Gap at charge neutrality of a Dirac cone in a square superlattice with plane group p4mm

In the infinite plane, H = σ·p + U + mσz with p = −i∇ and

U = −0.3 C₂
m = 0.1 + 0.2 C₁ − 0.1 C₃
C₁ = cos x + cos y
C₂ = cos x cos y
C₃ = cos 2x + cos 2y

The coordinates are the phases of the reciprocal basis vectors b₁ and b₂, the second anticlockwise of the first, and energies are in units of ħ|b₁| times the cone's velocity. Reciprocal vectors G = (h, j) have integer entries, and |G|² = h² + j². Number the bands in order as …, −1, 1, …, continuing from the bare cones. Bound Δ = min E₁(k) − max E₋₁(k).

Bounds, including those on ‖W‖ and |k| below, are rounded outwards (lower ones down, upper ones up). Percentages and bounds on Δ come from the printed numbers.

Subdivision and term-by-term estimates bound the two entries of W = U + mσz: −0.8 ≤ 0.1 + 0.2 C₁ − 0.3 C₂ − 0.1 C₃ ≤ 0.36 and −0.61 ≤ −0.1 − 0.2 C₁ − 0.3 C₂ + 0.1 C₃ ≤ 0.41. So ‖W‖ ≤ 0.8.

H has no lowest level, so a truncated matrix A gives no bound by itself. In the window |E| < 0.7, and for |k| ≤ 0.708, an omitted wave keeps a margin d = |G| − 0.708 − 0.8 − 0.7. If every d is positive, the omitted block of H − E has an inverse between ±1/d, even while W is being switched on. So by the Schur complement, with N states kept, bands −1 and 1 lie between levels N/2 and N/2 + 1 of A − R and the same levels of A + R, where R = Σ W|p⟩⟨p|W/d over the omitted states. A bound counts only if it falls inside the window. Where a coarse search puts the edges:

states | least d | E₋₁ at Γ, in A | certified | E₁ at Γ, in A | certified
18 | (√4 − 0.708) − 1.5 ≈ −0.21 | −0.0837 | no bound | 0.0939 | no bound
42 | (√8 − 0.708) − 1.5 ≈ 0.62 | −0.08391 | [−0.08425, −0.08356] | 0.09433 | [0.09398, 0.09468]
90 | (√16 − 0.708) − 1.5 ≈ 1.79 | −0.08394 | [−0.08395, −0.08393] | 0.09434 | [0.09433, 0.09435]

In A, E₋₁ is too high with 18 or 42 states, and E₁ is too low with 18 states. The lattice's symmetries, with the spin turned to match and time reversed for each reflection, leave 1/8 of the zone, a triangle with corners Γ = (0, 0), X = (1/2, 0) and M = (1/2, 1/2).

k | bare cones | E₋₁ | E₁
Γ | 0, 0 | [−0.084, −0.083] | [0.094, 0.095]
X | −0.50, 0.50 | [−0.406, −0.405] | [0.415, 0.416]
M | −0.71, 0.71 | [−0.601, −0.600] | [0.603, 0.604]

A is affine in k. On a triangle, the top Ritz value of A + R in the centre's states up to band −1 is convex, and so greatest at a corner. Six triangles give E₋₁ ≤ −0.067:

corners | top Ritz value there
Γ, (1/8, 0), (1/16, 1/16) | −0.067, −0.132, −0.110
(1/16, 1/16), (1/8, 0), (1/8, 1/8) | −0.113, −0.129, −0.177
(1/8, 0), (1/4, 0), (1/8, 1/8) | −0.138, −0.236, −0.163
(1/8, 1/8), (1/4, 0), (1/4, 1/4) | −0.178, −0.213, −0.326
(1/4, 0), X, (1/4, 1/4) | −0.236, −0.392, −0.292
(1/4, 1/4), X, M | −0.327, −0.343, −0.570

For E₁, add to A − R a large multiple of the projector on the centre's states up to band −1. By its rank, the least eigenvalue is still at most the level that bounds E₁. That is concave, and so least at a corner. Six triangles give E₁ ≥ 0.077:

corners | least eigenvalue there
Γ, (1/8, 0), (1/16, 1/16) | 0.077, 0.142, 0.121
(1/16, 1/16), (1/8, 0), (1/8, 1/8) | 0.124, 0.139, 0.188
(1/8, 0), (1/4, 0), (1/8, 1/8) | 0.148, 0.247, 0.173
(1/8, 1/8), (1/4, 0), (1/4, 1/4) | 0.188, 0.223, 0.337
(1/4, 0), X, (1/4, 1/4) | 0.247, 0.403, 0.302
(1/4, 1/4), X, M | 0.338, 0.352, 0.575

Conversely, E₋₁ ≥ −0.083943 at Γ and E₁ ≤ 0.094343 there too, so Δ ≤ 0.178286. The slack is the distance to that, as a share of its size. Now bisect the worst cell repeatedly, each half keeping its parent's bound if that is better.

triangles | max E₋₁ ≤ | min E₁ ≥ | Δ ≥ | slack | time
6 + 6 | −0.067 | 0.077 | 0.144 | 19% | 0.2 s
24 + 24 | −0.083934 | 0.094334 | 0.178268 | 0.010% | 0.9 s

So 0.178268 ≤ Δ ≤ 0.178286. Discarding the cells whose bounds rule them out puts the maximum within 0.0028 of Γ and the minimum within 0.0028 of Γ, up to symmetry.